Using the spin of an open shell in a 2-RDM bound: 9 electrons in 6 orbitals of the radical N[S]

The radical H₂NS (SMILES N[S]). Its heavy atoms lie in the xy plane. Bond lengths in Å: N–S 1.64. We keep 9 electrons in 6 localized ROHF/cc-pVDZ orbitals of the doublet, and freeze the other 16. Filled in the mean field: 1 = σ(N–S), 2 = s(S), 3 = π(N–S), 4 = pz(S). Half filled: 5 = π*(N–S). Empty: 6 = σ*(N–S).

H = Σ h_pq E_pq + ½ Σ (pq|rs)(E_pq E_rs − δ_qr E_ps), where E_pq = a_p†a_q + b_p†b_q, and a and b annihilate up and down electrons. Our bounds are for this finite model, defined by these rounded integrals, with h_pq = h_qp, (pq|rs) = (qp|rs) = (rs|pq) and all others zero. Repulsion integrals under 8 were replaced by their mean field. All energies are in millihartree.
h11 = −4459, h22 = −3826, h33 = −3530, h44 = −3426, h55 = −3329, h66 = −3436, h12 = −263, h13 = 39, h15 = 26, h16 = −46, h23 = 27, h26 = 237, h35 = 61, h36 = −56, h56 = −3
(11|11) = 723, (11|22) = 360, (11|33) = 532, (11|44) = 385, (11|55) = 396, (11|66) = 571, (22|22) = 552, (22|33) = 289, (22|44) = 470, (22|55) = 442, (22|66) = 413, (33|33) = 543, (33|44) = 304, (33|55) = 357, (33|66) = 451, (44|44) = 472, (44|55) = 395, (44|66) = 398, (55|55) = 426, (55|66) = 403, (66|66) = 522
(12|12) = 16, (13|13) = 59, (14|14) = 18, (15|15) = 12, (16|16) = 134, (23|23) = 14, (24|24) = 98, (25|25) = 89, (26|26) = 56, (35|35) = 83, (36|36) = 26, (45|45) = 22, (46|46) = 24, (56|56) = 23
(11|12) = 33, (11|16) = 103, (11|26) = −81, (11|35) = 53, (22|13) = −12, (22|15) = −10, (22|16) = −77, (22|26) = 31, (22|35) = −80, (22|36) = 18, (33|12) = 14, (33|13) = 12, (33|15) = 14, (33|16) = 104, (33|26) = −55, (33|35) = 99, (33|36) = −11, (44|12) = 15, (44|13) = −12, (44|15) = −8, (44|16) = −59, (44|26) = −17, (44|35) = −56, (44|36) = 16, (55|12) = 8, (55|16) = −25, (55|26) = −14, (55|35) = −38, (55|36) = 9, (66|12) = 16, (66|13) = −11, (66|16) = 49, (66|26) = −41, (66|35) = 18
(12|16) = −13, (12|26) = −26, (13|16) = 10, (13|23) = 8, (13|25) = −20, (13|35) = 16, (13|36) = 12, (13|56) = 24, (14|24) = 17, (14|46) = −18, (15|16) = 10, (15|35) = 10, (15|36) = 12, (16|26) = −12, (16|35) = 78, (16|36) = −17, (23|25) = −33, (23|36) = −8, (23|56) = 8, (24|46) = −21, (25|36) = 10, (25|56) = −14, (26|35) = −10, (34|45) = −10, (35|36) = −15

How cheaply can we narrow the window on the energy E of the lowest doublet, and how much comes from its spin alone? The variational 2-RDM (two-electron reduced density matrix) lower bound, or bootstrap, is a semidefinite program. Its unknowns are the one- and two-body moments (expectation values), and it minimizes ⟨H⟩ under conditions that the true state meets. The moments that it finds, the minimizer, need not be those of any state. They can be taken real, and averaged over spin rotations and the changes of orbitals' signs that leave H unchanged. For an open shell, averaging over rotations makes the program smaller but the bound weaker. We start with the sum rules ⟨N⟩ = 9, ⟨E_pq N⟩ = 9⟨E_pq⟩ and ⟨S²⟩ = ¾, and with ⟨O†O⟩ ≥ 0 for every O that removes two electrons (the P condition), adds two (Q) or moves one (G). Our plan from the start is to take the state with Sz = S in place of the average over rotations. In the first step we compare that with some cheap conditions, and then we set a target for the gap. At each later step we try further conditions, going on to larger ones, up to a limit, if none gains much. We shortlist them by their results, and from that list keep the cheapest that meets the target, or else the cheapest that gains at least nine tenths as much as the best.

For orbital 1, say, α1 = a1†a1, β1 = b1†b1, α1′ = 1 − α1, n1 = E11, m1 = 2 − n1, q1 = n1 − 1, S1 is its spin, and s1 projects on single occupation. A configuration lists the number of electrons in each orbital. The upper bound comes from a trial state, here the lowest doublet eigenvector, at −19621.128. Its main configurations, with their weights rounded down, are 222210 97.8%, 121221 0.75%, 022212 0.52%, 221220 0.33%, 211221 0.14%, 202212 0.09%. Numbers are computed in floating point unless they are called proved. Proved bounds are rounded outwards. Unproved energies and gains can be off by 1 in their last digit, as we round them so that they add up. Working uses the printed numbers, an expectation value given without working uses the unrounded moments, and a 0 may be a small number rounded.

Step 1. P, Q and G give −19622.571, which leaves a gap of 1.443. We show a few of the moments, rounded, in units of 10⁻⁵. We mostly pick ones that differ a lot from the trial state's, or that a test below depends on.
moment | meaning | trial state | minimizer
m1n6 | holes in σ(N–S) times electrons in σ*(N–S) | 3106 | 3387
m3n6 | holes in π(N–S) times electrons in σ*(N–S) | 1247 | 1565
S1·S3 | spin correlation of σ(N–S) and π(N–S) | −129 | −288
S1·S5 | spin correlation of σ(N–S) and π*(N–S) | 0 | 220
S2·S5 | spin correlation of s(S) and π*(N–S) | −34 | −11
E61² | a pair from σ(N–S) to σ*(N–S) | −14275 | −14931
E62² | a pair from s(S) to σ*(N–S) | −6306 | −7404
Against the trial state, the minimizer changes the terms of H that move no electrons by +2.30. Among the others, it saves most on moving a pair from σ(N–S) to σ*(N–S) (−0.88), then a pair from s(S) to σ*(N–S) (−0.61), then two electrons from σ(N–S) and π(N–S) to π*(N–S) and σ*(N–S) (−0.49).

In this step we search separately for inequalities that involve the total spin, and reserve up to two numbered tests for them, even if other kinds of test promise more. To find the other numbered tests, we scan thousands of simple inequalities and equations at the minimizer, and pick a few that it breaks, favouring short ones with a large estimated gain.

(1) Let T = S4 + S5, the spin of pz(S) and π*(N–S), and R = S − T. They must couple to spin ½, so T·S = ½(S² + T² − R²) is 0 if T² = 0, and otherwise has these ranges: T² = ¾, −¼ to ¾; T² = 2, −½ to 1. So T² − T·S ≥ 0.
⟨T·R⟩ = ⟨S1·S4 + S2·S4 + S3·S4 + S4·S6 + S1·S5 + S2·S5 + S3·S5 + S5·S6⟩ = 1 + 4 + 13 + 0 + 220 + (−11) + (−6) + (−108) = 113
With T·S = T² + T·R, ⟨T² − T·S⟩ = ⟨−T·R⟩ = −113, which is impossible. The trial state gives 49. Mixing in 113/162 ≈ 70% of the trial state would repair it, so alone it can close at most that much of the gap.

(2) While π*(N–S) holds one electron, the other orbitals have spin 0 or 1, to make ½ in all. Then S5·S = ½(S² + S5² − (S − S5)²) is ¾ or −¼. So S5·S ≤ ¾ s5.
⟨S5·S⟩ = ⟨¾ s5 + S1·S5 + S2·S5 + S3·S5 + S4·S5 + S5·S6⟩ = ¾(98431) + 220 + (−11) + (−6) + 4 + (−108) ≈ 73922
⟨¾ s5 − S5·S⟩ = ¾(98431) − 73922 ≈ −99, which is impossible. The trial state gives 49. So alone it can close at most 99/148 ≈ 67% of the gap.

(3) X = α1′ + α2′ + α3′ + β4′ − α6 takes integer values, so X(X − 1) ≥ 0.
⟨½X(X − 1)⟩ = ⟨α6 + α1′α2′ + α1′α3′ + α1′β4′ − α1′α6 + α2′α3′ + α2′β4′ − α2′α6 + α3′β4′ − α3′α6 − β4′α6⟩ = 1421 + 23 + 128 + 12 − 1022 + 71 + 3 − 280 + 13 − 336 − 77 = −44, which is impossible. The trial state gives 16.8. So alone it can close at most 44/60.8 ≈ 72% of the gap.

Erdahl's T1 condition is ⟨O†O + OO†⟩ ≥ 0 for any sum O of products of three annihilators. The three-body terms cancel. T2 is like T1, but for products of a creator followed by two annihilators. T2′ extends T2 by letting each of its two squares add its own single annihilators, on any of the same orbitals, to O. Braces limit O to some orbitals. Three sets in braces give the orbitals for each of O's three factors. Doublet or quartet limits O to that spin.
A condition's cost is its number of Lagrange multipliers: one for an equation or inequality, and r(r + 1)/2 for each spin block with r rows, which makes 2034 for P, Q and G. Its least eigenvalue is that of its matrix at the current minimizer, in the moments' units, with a row for each distinct product of operators. Its gain is the rise in the bound when we add it and solve again.
Instead of averaging over rotations, we can take the member |ψ⟩ of the multiplet with Sz = S. Its up and down moments are then separate unknowns, the sum rules say that N↑ − 5, N↓ − 4 and S₊ = Σ a_p†b_p annihilate it, and each block has one change in Sz instead of one spin.
To search for good orbitals for a type of condition, we estimate the gains of many choices, solve with up to three of the most promising, and list the best. Other candidates may just take the orbitals of a numbered test. In all we solve with 13 conditions, and list 9.
condition | cost | least eigenvalue | gain
(3) alone | 1 | – | 0.084
(1) alone | 1 | – | 0.095
(2) alone | 1 | – | 0.066
(2) for every choice of orbitals | 6 | – | 0.104
quartet T1 | 210 | 54 | 0.000
T2′ on {3,5,6}†{1}{2,6} | 274 | −128 | 0.161
quartet T2 on {1,2,3,6} | 300 | −78 | 0.173
T1 on {1,2,3,5,6} | 875 | −111 | 0.066
P, Q and G for Sz = S | 5772 | – | 1.096
Taking Sz = S gains most in this table, but we put a low cap on the others' cost. Adding all of T1 instead would gain 0.188 at a cost of 2695. As planned, we take Sz = S from now on, and the gap falls to 0.347. We set a target of 0.07.

Step 2.
moment | meaning | trial state | minimizer
m4q5 | holes in pz(S) times excess electrons in π*(N–S) | 5 | 101
q5n6 | excess electrons in π*(N–S) times electrons in σ*(N–S) | 972 | 1181
α3 − β3 | spin density of π(N–S) | 1233 | 1300
α5 − β5 | spin density of π*(N–S) | 98634 | 98501
E61E53 | electrons from σ(N–S) to σ*(N–S) and from π(N–S) to π*(N–S) | −12034 | −12290

The negative eigenvalues of the whole T1 matrix, over spin orbitals, add up to −215 in those units, with most weight on products of the orbitals 136 (26%), 366 (23%), 166 (20%) and 266 (7%). Those of T2 add up to −3763, led by 1†45 (5%), 5†16 (4%), 4†13 (4%) and 6†16 (4%).

(4) In a doublet, the spins of σ(N–S) and σ*(N–S) are correlated equally along every axis, since 3 S1z S6z − S1·S6 has spin 2, which can't couple ½ to ½.
⟨3 S1z S6z − S1·S6⟩ = ⟨−½ α1′α6 + ½ β1′α6 + ½ α1′β6 + a1†b6†b1a6 − ½ β1′β6⟩ = −½(1048) + ½(645) + ½(594) + 365 − ½(943) = −11, which is impossible.

(5) X = β2′ + α5 − β6 takes integer values, so X(X − 1) ≥ 0.
⟨½X(X − 1)⟩ = ⟨β6 + β2′α5 − β2′β6 − α5β6⟩ = 1245 + 240 − 251 − 1244 = −10, which is impossible. The trial state gives 2.7.

We can ask that a few orbitals have a positive reduced density matrix, with only the electron numbers and spins that the other orbitals can complete. Its higher moments are new unknowns, shared with any other condition on those orbitals. Spin-resolved P, Q and G count only the part of O|ψ⟩ whose spin equals its Sz = M ≥ 0. With O′ = [S₊, O] and O″ = [S₊, O′], its squared norm is ⟨O†O⟩ − ⟨O′†O′⟩/(2M + 2) + ⟨O″†O″⟩/(2(2M + 2)(2M + 3)). The quadrupole sum rules say that all two-body operators of spin 2 have zero expectation in a doublet. A triangle inequality says that the probabilities of an occupation pattern on three spin orbitals and of its opposite have a nonnegative sum.
We solve with 15 conditions, and list 11.
condition | cost | least eigenvalue | gain
T1 on {1,2,3} | 92 | 97825 | 0.000
density matrix of {1,3,6} | 100 | – | 0.023
density matrix of {2,5,6} | 100 | – | 0.007
T2 on {4,5} | 116 | −5.7 | 0.000
quadrupole sum rules | 120 | – | 0.111
density matrices of all pairs | 315 | – | 0.021
T2 on {1,3}†{1,3}{5,6} | 672 | −37 | 0.049
spin-resolved Q | 786 | 0 | 0.000
spin-resolved P | 786 | 13 | 0.000
all triangle inequalities | 880 | −9.9 | 0.005
spin-resolved G | 3294 | −19 | 0.061
We keep the quadrupole sum rules, and the gap falls to 0.236.

Step 3.
moment | meaning | trial state | minimizer
q5 | excess electrons in π*(N–S) | 1299 | 1376
s5 | π*(N–S) singly occupied | 98700 | 98619
α3 − β3 | spin density of π(N–S) | 1233 | 1292
α5 − β5 | spin density of π*(N–S) | 98634 | 98553
E61E53 | electrons from σ(N–S) to σ*(N–S) and from π(N–S) to π*(N–S) | −12034 | −12279

The negative eigenvalues of T1 add up to −85, led by 136 (30%), 366 (26%), 156 (11%) and 166 (9%). Those of T2 add up to −1356, led by 1†45 (6%), 4†13 (5%), 3†45 (4%) and 6†16 (3%).

We solve with 23 conditions, and list 12. From a long list like this one we also drop some at random, but never the best of all.
condition | cost | least eigenvalue | gain
T2 on {4}†{4}{1,2,3,5} | 176 | −1.2 | 0.001
density matrices of {1,2,4}, {1,4,6}, {2,3,4} and {4,5,6} | 400 | – | 0.030
T1 on {1,2,3,4} | 620 | 97812 | 0.000
spin-resolved Q | 786 | 0 | 0.000
spin-resolved P | 786 | 12 | 0.000
T2 on {1,3,6}†{1,6}{3,5} | 1488 | −11 | 0.022
T2′ on {1,4,6} | 1896 | −2.7 | 0.001
T1 on {1,2,3,5,6} | 2660 | −23 | 0.039
spin-resolved G | 3294 | −3.1 | 0.018
T2′ on {1,3,4}†{5,6}{1,3,4} | 4502 | −2.8 | 0.001
all of T1 | 8610 | −49 | 0.185
T2 on {1,3,4,6}†{1,3,5}{1,4,6} | 11156 | −24 | 0.045
We keep all of T1, and the gap falls to 0.051.

That meets the target. All three spin-resolved conditions and the quadrupole sum rules, in place of our additions, would leave 0.218. Leaving out each addition in turn would lose 0.048 and 0.185. For comparison, P, Q and G for Sz = S would leave 0.099 with all of T1 at a cost of 8610, or 0.000 with all of T2′ at a cost of 109632.

For the conditions that we kept, the Lagrange multipliers write H as a constant plus terms with nonnegative expectation values (a sum-of-squares certificate, too long to print). Rounding them and the trial state, checking in exact arithmetic and rounding the result outwards proves −19621.179 ≤ E ≤ −19621.128.
Evaluating the certificate in the trial state shows where the remaining gap is, rounded so as to add up: 0.003 in Q, 0.012 in G and 0.036 in all of T1. The other conditions have under 0.001 each.